Which occupied and virtual blocks of T1 and T2 matter: 10 electrons in 8 orbitals of diazomethane with its C–H5 bond stretched to 1.90 Å

Diazomethane (CH₂N₂, SMILES C=[N+]=[N-], with its heavy atoms numbered from the left), with its C–H5 bond stretched from 1.07 to 1.90 Å. Bond lengths in Å: C–N2 1.25; N2–N3 1.13; C–H4 1.07. We keep 10 electrons in 8 localized RHF/cc-pVDZ orbitals, and freeze the other 12. Filled in the mean field: 1 = σ(C–H4), 2 = sp(N3), 3 = π(N2–N3), 4 = π(C–N2), 5 = σ(C–H5). Empty: 6 = σ*(C–H5), 7 = π*(C–N2–N3), 8 = σ*(C–H4).

H = Σ h_pq E_pq + ½ Σ (pq|rs)(E_pq E_rs − δ_qr E_ps), where E_pq = a_p†a_q + b_p†b_q, and a and b annihilate up and down electrons. Our bounds are for this finite model, defined by these rounded integrals, with h_pq = h_qp, (pq|rs) = (qp|rs) = (rs|pq) and all others zero. Repulsion integrals under 12 were replaced by their mean field. All energies are in millihartree.
h11 = −3695, h22 = −3690, h33 = −3617, h44 = −3542, h55 = −2979, h66 = −2805, h77 = −3316, h88 = −2712, h12 = −7, h15 = −72, h16 = −31, h18 = −373, h25 = −5, h34 = −120, h37 = 3, h47 = 33, h56 = −560, h58 = −35
(11|11) = 703, (11|22) = 169, (11|33) = 221, (11|44) = 414, (11|55) = 337, (11|66) = 363, (11|77) = 349, (11|88) = 642, (22|22) = 769, (22|33) = 555, (22|44) = 241, (22|55) = 166, (22|66) = 163, (22|77) = 389, (22|88) = 167, (33|33) = 579, (33|44) = 326, (33|55) = 204, (33|66) = 209, (33|77) = 452, (33|88) = 217, (44|44) = 503, (44|55) = 333, (44|66) = 358, (44|77) = 457, (44|88) = 400, (55|55) = 474, (55|66) = 484, (55|77) = 289, (55|88) = 328, (66|66) = 528, (66|77) = 310, (66|88) = 355, (77|77) = 505, (77|88) = 339, (88|88) = 645
(14|14) = 29, (15|15) = 19, (16|16) = 22, (17|17) = 22, (18|18) = 147, (23|23) = 69, (27|27) = 36, (34|34) = 31, (37|37) = 117, (45|45) = 14, (46|46) = 13, (47|47) = 122, (48|48) = 16, (56|56) = 160, (58|58) = 17, (68|68) = 18, (78|78) = 13
(11|15) = −17, (11|16) = −22, (11|18) = 25, (11|34) = −31, (11|37) = −73, (11|47) = 100, (11|56) = 118, (11|58) = 36, (22|18) = 14, (22|37) = 164, (22|47) = −78, (22|56) = 27, (33|18) = 26, (33|34) = 34, (33|37) = 93, (33|47) = −97, (33|56) = 42, (33|68) = −16, (44|18) = 83, (44|34) = 17, (44|37) = −93, (44|56) = 109, (44|68) = −28, (55|15) = 31, (55|16) = 26, (55|18) = 60, (55|34) = −17, (55|37) = −50, (55|47) = 60, (55|58) = −14, (66|15) = 28, (66|16) = 24, (66|18) = 78, (66|34) = −18, (66|37) = −60, (66|47) = 66, (66|58) = −16, (77|18) = 67, (77|34) = 37, (77|37) = −34, (77|47) = −61, (77|56) = 88, (77|68) = −23, (88|15) = −19, (88|16) = −20, (88|34) = −27, (88|37) = −70, (88|47) = 90, (88|56) = 115, (88|58) = 34
(14|17) = 25, (14|48) = 18, (14|78) = 17, (15|16) = 19, (15|18) = 23, (16|18) = 12, (17|48) = 16, (17|78) = 15, (18|37) = −20, (18|47) = 33, (18|56) = 40, (18|58) = −19, (18|68) = −16, (23|27) = 48, (34|37) = −22, (34|47) = −55, (37|56) = −24, (45|46) = 13, (47|56) = 34, (48|78) = 14, (56|68) = −17, (58|68) = 14

We want the energy E of the lowest singlet to within 1, using only some blocks of the three-index conditions. A block takes each factor from one class of the mean field's orbitals: occupied (o), {1,2,3,4,5}; virtual (v), {6,7,8}. The variational 2-RDM (two-electron reduced density matrix) lower bound, or bootstrap, is a semidefinite program. Its unknowns are the one- and two-body moments (expectation values), and it minimizes ⟨H⟩ under conditions that the true state meets. The moments that it finds, the minimizer, need not be those of any state. They can be taken real, and averaged over spin rotations and the changes of orbitals' signs that leave H unchanged. We start with the sum rules ⟨N⟩ = 10, ⟨E_pq N⟩ = 10⟨E_pq⟩ and ⟨S²⟩ = 0, and with ⟨O†O⟩ ≥ 0 for every O that removes two electrons (the P condition), adds two (Q) or moves one (G). At each step we try further conditions, shortlist them, and from that list keep the cheapest that meets the target, or else the cheapest that gains at least two thirds as much as the best. A new block can be a matrix of its own, or share one with other blocks, which adds the entries between them. If it joins the last matrix that we kept, we count only the rise in cost.

For orbital 1, say, α1 = a1†a1, β1 = b1†b1, α1′ = 1 − α1, n1 = E11, m1 = 2 − n1, S1 is its spin, and z1 and d1 project on zero and double occupation. A configuration lists the number of electrons in each orbital. The upper bound comes from a truncated configuration-interaction (CI) trial state, here multireference CISD (up to two electrons moved from 22222000, 22220200 or 22202020), at −20568.60. Its main configurations, with their weights rounded down, are 22222000 90.3%, 22220200 5.2%, 22202020 1.5%, 22022020 1.0%, 02222002 0.56%, 22211110 0.17%. We build several such states with the help of full CI, which is affordable here, and pick one with a small error. Full CI also guides the search, by showing how much is left to gain. Numbers are computed in floating point unless they are called proved. Proved bounds are rounded outwards. Unproved energies and gains can be off by 1 in their last digit, as we round them so that they add up. Working uses the printed numbers, an expectation value given without working uses the unrounded moments, and a 0 may be a small number rounded.

Step 1. P, Q and G give −20574.77, which leaves a gap of 6.17. We show a few of the moments, rounded, in units of 10⁻⁴. We mostly pick ones that differ a lot from the trial state's, or that a test below depends on.
moment | meaning | trial state | minimizer
z1 | σ(C–H4) empty | 66 | 92
m1n8 | holes in σ(C–H4) times electrons in σ*(C–H4) | 287 | 371
m4n6 | holes in π(C–N2) times electrons in σ*(C–H5) | 73 | 566
n6n7 | electrons in σ*(C–H5) times electrons in π*(C–N2–N3) | 106 | 643
E81² | a pair from σ(C–H4) to σ*(C–H4) | −1543 | −1700
E86² | a pair from σ*(C–H5) to σ*(C–H4) | 60 | 170
E41E87 | electrons from σ(C–H4) to π(C–N2) and from π*(C–N2–N3) to σ*(C–H4) | −178 | −245
Against the trial state, the minimizer changes the terms of H that move no electrons by +11.4. Among the others, it saves most on moving a pair from σ(C–H4) to σ*(C–H4) (−2.3), then two electrons from π(C–N2) and σ(C–H5) to σ*(C–H5) and π*(C–N2–N3) (−2.2), then a pair from π(N2–N3) to π*(C–N2–N3) (−2.0).
With K = n6 + n7 + n8 electrons excited, ⟨K(K − 1)⟩/⟨K⟩ would be 1 for double excitations alone. It is 1.10 in the trial state and 1.74 in the minimizer, whose excitations come in larger bunches.

To find the numbered tests, we scan thousands of simple three-index inequalities at the minimizer, and pick a few that it breaks, favouring short ones with a large estimated gain.

Erdahl's T2 condition is ⟨O†O + OO†⟩ ≥ 0 for any sum O of products of a creator followed by two annihilators. The three-body terms cancel.
(1) This tests the amplitude for moving two electrons from σ(C–H4) and π*(C–N2–N3) to π(C–N2) and σ*(C–H4) with the T2 operators u = b1†a1a8, v = b4†a1a7 and w = b7†a1a7, writing (u,v) for ⟨u†v + vu†⟩.
(u,u) = ⟨α1β1′α8 + α1′β1α8′⟩ = ⟨½ m1 − z1 + ⅔ S1·S8⟩ = ½(201) − 92 + ⅔(−10) ≈ 1.8
(v,v) = ⟨α1β4′α7 + α1′β4α7′⟩ = ⟨½ m1 − ¼ m1m4 − ¼ m1n7 + ¼ m4n7 + ⅓ S1·S4 + ⅓ S1·S7 + ⅓ S4·S7⟩ = ½(201) − ¼(117) − ¼(182) + ¼(874) + ⅓(−4) + ⅓(10) + ⅓(−19) ≈ 240
(w,w) = ⟨α1α7β7′ + α1′α7′β7⟩ = ⟨½ n7 − d7 + ⅔ S1·S7⟩ = ½(711) − 328 + ⅔(10) ≈ 34
(u,v) = ⟨−a8†b4†b1a7⟩ = ⟨−⅓ E41E87 − ⅙ E81E47⟩ = −⅓(−245) − ⅙(145) = 57.5
(u,w) = ⟨−a8†b7†b1a7⟩ = ⟨−⅙ E81n7 − ⅓ E71E87⟩ = −⅙(−38) − ⅓(10) = 3
(v,w) = ⟨b7†b4α1′ − b7†b4α7⟩ = ⟨−½ E74n7 + ⅓ E74m1 − ⅙ E71E14⟩ = −½(60) + ⅓(−25) − ⅙(−23) = −34.5
For O = 4u − v − w, (O,O) = 16(1.8) + 240 + 34 − 8(57.5) − 8(3) + 2(−34.5) ≈ −250, which is impossible. The trial state gives 107.

T1 is like T2, but for products of three annihilators.
(2) This tests the amplitude for moving a pair from σ*(C–H5) to σ*(C–H4) with the T1 operators u = a1a8b8, v = a4b7a8 and w = a1a6b6.
(u,u) = ⟨α1α8β8 + α1′α8′β8′⟩ = ⟨½ m1 + d8 − ½ m1n8⟩ = ½(201) + 90 − ½(371) = 5
(v,v) = ⟨α4β7α8 + α4′β7′α8′⟩ = ⟨½ m4 − ¼ m4n7 − ¼ m4n8 + ¼ n7n8 − ⅓ S4·S7 + ⅓ S4·S8 − ⅓ S7·S8⟩ = ½(477) − ¼(874) − ¼(124) + ¼(174) − ⅓(−19) + ⅓(7) − ⅓(−19) = 47.5
(w,w) = ⟨α1α6β6 + α1′α6′β6′⟩ = ⟨½ m1 + d6 − ½ m1n6⟩ = ½(201) + 580 − ½(132) = 614.5
(u,v) = ⟨−a1†b8†b7a4⟩ = ⟨−⅓ E14E87 − ⅙ E84E17⟩ = −⅓(−42) − ⅙(−5) ≈ 14.8
(u,w) = ⟨a8†b8†b6a6⟩ = ⟨½ E86²⟩ = ½(170) = 85
(v,w) = 0
For O = 9u − 2v − w, (O,O) = 81(5) + 4(47.5) + 614.5 − 36(14.8) − 18(85) + 4(0) ≈ −853, which is impossible. The trial state gives 504.

A condition's cost is its number of Lagrange multipliers: one for an equation or inequality, and r(r + 1)/2 for each spin block with r rows, which makes 6304 for P, Q and G. Its least eigenvalue is that of its matrix at the current minimizer, in the moments' units, with a row for each distinct product of operators. Its gain is the rise in the bound when we add it and solve again.
condition | cost | least eigenvalue | gain
T1 on ooo | 875 | 9115 | 0.00
T1 on oov | 3315 | −54 | 0.95
T1 on ovv | 1155 | −38 | 0.56
T1 on vvv | 37 | 9110 | 0.00
T2 on o†oo | 9150 | −16 | 0.04
T2 on o†ov | 14175 | −61 | 1.25
T2 on o†vv | 1155 | 9070 | 0.00
T2 on v†oo | 3315 | 9093 | 0.00
T2 on v†ov | 5130 | −57 | 0.79
T2 on v†vv | 423 | −8.7 | 0.02
We keep T1 on oov, and the gap falls to 5.22.

Step 2.
moment | meaning | trial state | minimizer
z1 | σ(C–H4) empty | 66 | 86
m4n6 | holes in π(C–N2) times electrons in σ*(C–H5) | 73 | 356
n6n7 | electrons in σ*(C–H5) times electrons in π*(C–N2–N3) | 106 | 468
E73² | a pair from π(N2–N3) to π*(C–N2–N3) | −2024 | −2217
E41E87 | electrons from σ(C–H4) to π(C–N2) and from π*(C–N2–N3) to σ*(C–H4) | −178 | −247
⟨K(K − 1)⟩/⟨K⟩ is 1.51, against 1.10 in the trial state.

(3) This tests the amplitude for moving two electrons from σ(C–H4) and π*(C–N2–N3) to π(C–N2) and σ*(C–H4) with the T2 operators u = b1†a1a8 and v = b4†a1a7.
(u,u) = ⟨α1β1′α8 + α1′β1α8′⟩ = ⟨½ m1 − z1 + ⅔ S1·S8⟩ = ½(193) − 86 + ⅔(−12) = 2.5
(v,v) = ⟨α1β4′α7 + α1′β4α7′⟩ = ⟨½ m1 − ¼ m1m4 − ¼ m1n7 + ¼ m4n7 + ⅓ S1·S4 + ⅓ S1·S7 + ⅓ S4·S7⟩ = ½(193) − ¼(97) − ¼(167) + ¼(839) + ⅓(−9) + ⅓(15) + ⅓(−23) ≈ 235
(u,v) = ⟨−a8†b4†b1a7⟩ = ⟨−⅓ E41E87 − ⅙ E81E47⟩ = −⅓(−247) − ⅙(151) ≈ 57
For O = 5u − v, (O,O) = 25(2.5) + 235 − 10(57) = −272.5, which is impossible. The trial state gives 103.

T2′ extends T2 by letting each of its two squares add its own single annihilators, on any of the same orbitals, to O.
(4) This tests the amplitude for moving two electrons from σ(C–H4) and π*(C–N2–N3) to π(C–N2) and σ*(C–H4) with the T2′ operators u = a1E17, v = m1a7 and w = E18a4.
(u,u) = ⟨m1 − z1 − 2 S1·S7⟩ = 193 − 86 − 2(15) = 77
(v,v) = ⟨m1 + 2 z1⟩ = 193 + 2(86) = 365
(w,w) = ⟨m4 − ½ m1m4 + ½ m1n8 − ½ m4n8 − 2 S1·S8⟩ = 451 − ½(97) + ½(349) − ½(75) − 2(−12) = 563.5
(u,v) = ⟨½ m1 + z1⟩ = ½(193) + 86 = 182.5
(u,w) = ⟨½ E41E87⟩ = ½(−247) = −123.5
(v,w) = ⟨−½ E81E47⟩ = −½(151) = −75.5
For O = 6u − 3v + w, (O,O) = 36(77) + 9(365) + 563.5 − 36(182.5) + 12(−123.5) − 6(−75.5) = −978.5, which is impossible. The trial state gives 614.

From here on we list a block on its own only if its least eigenvalue is negative, and among the six lowest for single blocks. We try only a few shared matrices: up to five that add a block to the last matrix that we kept and, from step 3, up to two that pair new blocks of the other type, T1 or T2. Where there are more to choose from, we compare their least eigenvalues, and favour low ones. We solve with 12 conditions, and list 7.
condition | cost | least eigenvalue | gain
T1 on ovv | 1155 | −29 | 0.44
T2 on o†oo | 9150 | −4.2 | 0.00
T2 on o†ov | 14175 | −32 | 0.90
T2 on v†ov | 5130 | −34 | 0.17
T1 on oov and ooo in one matrix | 4175 | −3.5 | 0.06
T1 on oov and ovv in one matrix | 4980 | −35 | 1.09
T1 on oov and vvv in one matrix | 667 | −7.3 | 0.29
We keep T1 on oov and ovv in one matrix, and the gap falls to 4.13.

Step 3.
moment | meaning | trial state | minimizer
z1 | σ(C–H4) empty | 66 | 78
m4n6 | holes in π(C–N2) times electrons in σ*(C–H5) | 73 | 284
n6n7 | electrons in σ*(C–H5) times electrons in π*(C–N2–N3) | 106 | 320
E73² | a pair from π(N2–N3) to π*(C–N2–N3) | −2024 | −2219
E41E87 | electrons from σ(C–H4) to π(C–N2) and from π*(C–N2–N3) to σ*(C–H4) | −178 | −232
⟨K(K − 1)⟩/⟨K⟩ is 1.40, against 1.10 in the trial state.

(5) This tests the amplitude for moving two electrons from σ(C–H4) and π*(C–N2–N3) to π(C–N2) and σ*(C–H4) with the T2 operators u = b1†a1a8, v = b4†a1a7 and w = b4†a4a8.
(u,u) = ⟨α1β1′α8 + α1′β1α8′⟩ = ⟨½ m1 − z1 + ⅔ S1·S8⟩ = ½(185) − 78 + ⅔(−13) ≈ 5.8
(v,v) = ⟨α1β4′α7 + α1′β4α7′⟩ = ⟨½ m1 − ¼ m1m4 − ¼ m1n7 + ¼ m4n7 + ⅓ S1·S4 + ⅓ S1·S7 + ⅓ S4·S7⟩ = ½(185) − ¼(67) − ¼(104) + ¼(800) + ⅓(−12) + ⅓(7) + ⅓(−23) ≈ 240
(w,w) = ⟨α4β4′α8 + α4′β4α8′⟩ = ⟨½ m4 − z4 + ⅔ S4·S8⟩ = ½(428) − 182 + ⅔(3) = 34
(u,v) = ⟨−a8†b4†b1a7⟩ = ⟨−⅓ E41E87 − ⅙ E81E47⟩ = −⅓(−232) − ⅙(160) ≈ 51
(u,w) = ⟨−a1†b4†b1a4⟩ = ⟨⅔ S1·S4⟩ = ⅔(−12) = −8
(v,w) = ⟨a4†a8†a7a1⟩ = ⟨⅙ E41E87 − ⅙ E81E47⟩ = ⅙(−232) − ⅙(160) ≈ −65
For O = 4u − v − w, (O,O) = 16(5.8) + 240 + 34 − 8(51) − 8(−8) + 2(−65) ≈ −107, which is impossible. The trial state gives 78.

We solve with 12 conditions, and list 7.
condition | cost | least eigenvalue | gain
T2 on o†oo | 9150 | −6.3 | 0.00
T2 on o†ov | 14175 | −13 | 0.43
T2 on v†ov | 5130 | −4.2 | 0.02
T1 on oov, ovv and ooo in one matrix | 6125 | −31 | 1.17
T1 on oov, ovv and vvv in one matrix | 1042 | −12 | 0.42
T2 on o†ov and v†oo in one matrix | 30990 | −25 | 0.76
T2 on o†oo and o†ov in one matrix | 45825 | −18 | 0.70
We keep T1 on oov, ovv and ooo in one matrix, and the gap falls to 2.96.

Step 4.
moment | meaning | trial state | minimizer
m3 | holes in π(N2–N3) | 250 | 306
m1n8 | holes in σ(C–H4) times electrons in σ*(C–H4) | 287 | 319
n7n8 | electrons in π*(C–N2–N3) times electrons in σ*(C–H4) | 24 | 116
E73² | a pair from π(N2–N3) to π*(C–N2–N3) | −2024 | −2165
E74E65 | electrons from π(C–N2) to π*(C–N2–N3) and from σ(C–H5) to σ*(C–H5) | −833 | −1045
Against the trial state, the minimizer changes the terms of H that move no electrons by +7.01. Among the others, it saves most on moving a pair from π(N2–N3) to π*(C–N2–N3) (−1.65), then two electrons from π(C–N2) and σ(C–H5) to σ*(C–H5) and π*(C–N2–N3) (−1.44), then an electron from σ(C–H5) to σ*(C–H5) (−0.90).

(6) This tests the amplitude for moving two electrons from σ(C–H4) and π*(C–N2–N3) to π(C–N2) and σ*(C–H4) with the T2 operators u = a7†a1a8, v = b4†a1b1 and w = a7†a1a6.
(u,u) = ⟨α1α7′α8 + α1′α7α8′⟩ = ⟨½ n8 + ¼ m1n7 − ¼ m1n8 − ¼ n7n8 − ⅓ S1·S7 + ⅓ S1·S8 − ⅓ S7·S8⟩ = 7
(v,v) = ⟨α1β1β4′ + α1′β1′β4⟩ = ⟨½ m4 + z1 − ½ m1m4⟩ = 260
(w,w) = ⟨α1α6α7′ + α1′α6′α7⟩ = ⟨½ n6 − ¼ m1n6 + ¼ m1n7 − ¼ n6n7 + ⅓ S1·S6 − ⅓ S1·S7 − ⅓ S6·S7⟩ = 571
(u,v) = ⟨a8†b4†b1a7⟩ = ⟨⅓ E41E87 + ⅙ E81E47⟩ = −49
(u,w) = ⟨a8†a6 − a8†a6α1′ − a8†a6α7⟩ = ⟨½ E86 − ⅙ E86m1 − ⅙ E86n7 − ⅙ E81E16 + ⅙ E76E87⟩ = 43
(v,w) = ⟨a7†b1†b4a6⟩ = ⟨⅓ E14E76 + ⅙ E74E16⟩ = −4
For O = 12u + 2v − w, (O,O) = 144(7) + 4(260) + 571 + 48(−49) − 24(43) − 4(−4) = −749, which is impossible. The trial state gives 764.

We solve with 10 conditions, and list 6.
condition | cost | least eigenvalue | gain
T2 on o†oo | 9150 | −1.1 | 0.00
T2 on o†ov | 14175 | −6.7 | 0.21
T2 on v†ov | 5130 | −7.1 | 0.11
T1 on oov, ovv, ooo and vvv in one matrix | 1372 | −4.3 | 0.17
T2 on o†oo and o†ov in one matrix | 45825 | −13 | 0.35
T2 on o†ov and v†ov in one matrix | 36180 | −12 | 0.45
The last addition has raised the gain of T2 on v†ov from 0.02 to 0.11. We keep T2 on o†ov and v†ov in one matrix, and the gap falls to 2.51.

Step 5.
moment | meaning | trial state | minimizer
m3 | holes in π(N2–N3) | 250 | 294
n7 | electrons in π*(C–N2–N3) | 643 | 693
n7n8 | electrons in π*(C–N2–N3) times electrons in σ*(C–H4) | 24 | 71
E73² | a pair from π(N2–N3) to π*(C–N2–N3) | −2024 | −2146
E74E65 | electrons from π(C–N2) to π*(C–N2–N3) and from σ(C–H5) to σ*(C–H5) | −833 | −1017

We solve with 9 conditions, and list 5.
condition | cost | least eigenvalue | gain
T2 on o†oo | 9150 | −0.23 | 0.00
T2 on o†ov, v†ov and o†oo in one matrix | 45150 | −5.0 | 0.28
T2 on o†ov, v†ov and o†vv in one matrix | 13755 | −7.6 | 0.29
T2 on o†ov, v†ov and v†oo in one matrix | 24915 | −8.4 | 0.28
T2 on o†ov, v†ov and v†vv in one matrix | 7983 | −2.9 | 0.19
We keep T2 on o†ov, v†ov and o†vv in one matrix, and the gap falls to 2.22.

Step 6.
moment | meaning | trial state | minimizer
m3 | holes in π(N2–N3) | 250 | 295
n7 | electrons in π*(C–N2–N3) | 643 | 686
m3n7 | holes in π(N2–N3) times electrons in π*(C–N2–N3) | 483 | 556
E73² | a pair from π(N2–N3) to π*(C–N2–N3) | −2024 | −2150
E74E65 | electrons from π(C–N2) to π*(C–N2–N3) and from σ(C–H5) to σ*(C–H5) | −833 | −997

We solve with 7 conditions, and list 4.
condition | cost | least eigenvalue | gain
T2 on o†oo | 9150 | −0.01 | 0.00
T2 on o†ov, v†ov, o†vv and o†oo in one matrix | 51525 | −15 | 0.74
T2 on o†ov, v†ov, o†vv and v†oo in one matrix | 28740 | −7.4 | 0.26
T2 on o†ov, v†ov, o†vv and v†vv in one matrix | 9333 | −2.7 | 0.10
We keep T2 on o†ov, v†ov, o†vv and o†oo in one matrix, and the gap falls to 1.48.

Step 7.
moment | meaning | trial state | minimizer
m3 | holes in π(N2–N3) | 250 | 283
n7 | electrons in π*(C–N2–N3) | 643 | 682
m3n7 | holes in π(N2–N3) times electrons in π*(C–N2–N3) | 483 | 536
E65 | an electron from σ(C–H5) to σ*(C–H5) | 20 | −19
E73² | a pair from π(N2–N3) to π*(C–N2–N3) | −2024 | −2123
Against the trial state, the minimizer changes the terms of H that move no electrons by +4.24. Among the others, it saves most on moving a pair from π(N2–N3) to π*(C–N2–N3) (−1.16), then an electron from σ(C–H5) to σ*(C–H5) (−0.73), then a pair from σ(C–H4) to σ*(C–H4) (−0.68).

We solve with 5 conditions, and list 2.
condition | cost | least eigenvalue | gain
T2 on o†ov, v†ov, o†vv, o†oo and v†oo in one matrix | 39615 | −7.2 | 0.32
T2 on o†ov, v†ov, o†vv, o†oo and v†vv in one matrix | 13158 | −2.5 | 0.24
We keep T2 on o†ov, v†ov, o†vv, o†oo and v†vv in one matrix, and the gap falls to 1.24.

We stop here, at our limit of seven steps.

These seven additions cost 129038, and fall short of the target. Leaving out each matrix in turn would lose 0.02 and 1.72. For comparison, P, Q and G would leave 2.79 with all of T1 at a cost of 15792, or 0.94 with all of T2′ at a cost of 164856.

For the conditions that we kept, the Lagrange multipliers write H as a constant plus terms with nonnegative expectation values (a sum-of-squares certificate, too long to print). Rounding them and the trial state, checking in exact arithmetic and rounding the result outwards proves −20569.84 ≤ E ≤ −20568.59.
Evaluating the certificate in the trial state shows where the remaining gap is, rounded so as to add up: 0.06 in P, 0.14 in Q, 0.32 in G, 0.02 in T1 on oov, ovv and ooo in one matrix and 0.70 in T2 on o†ov, v†ov, o†vv, o†oo and v†vv in one matrix. Full CI gives −20569.40, so 0.80 of the gap is the trial state's own error.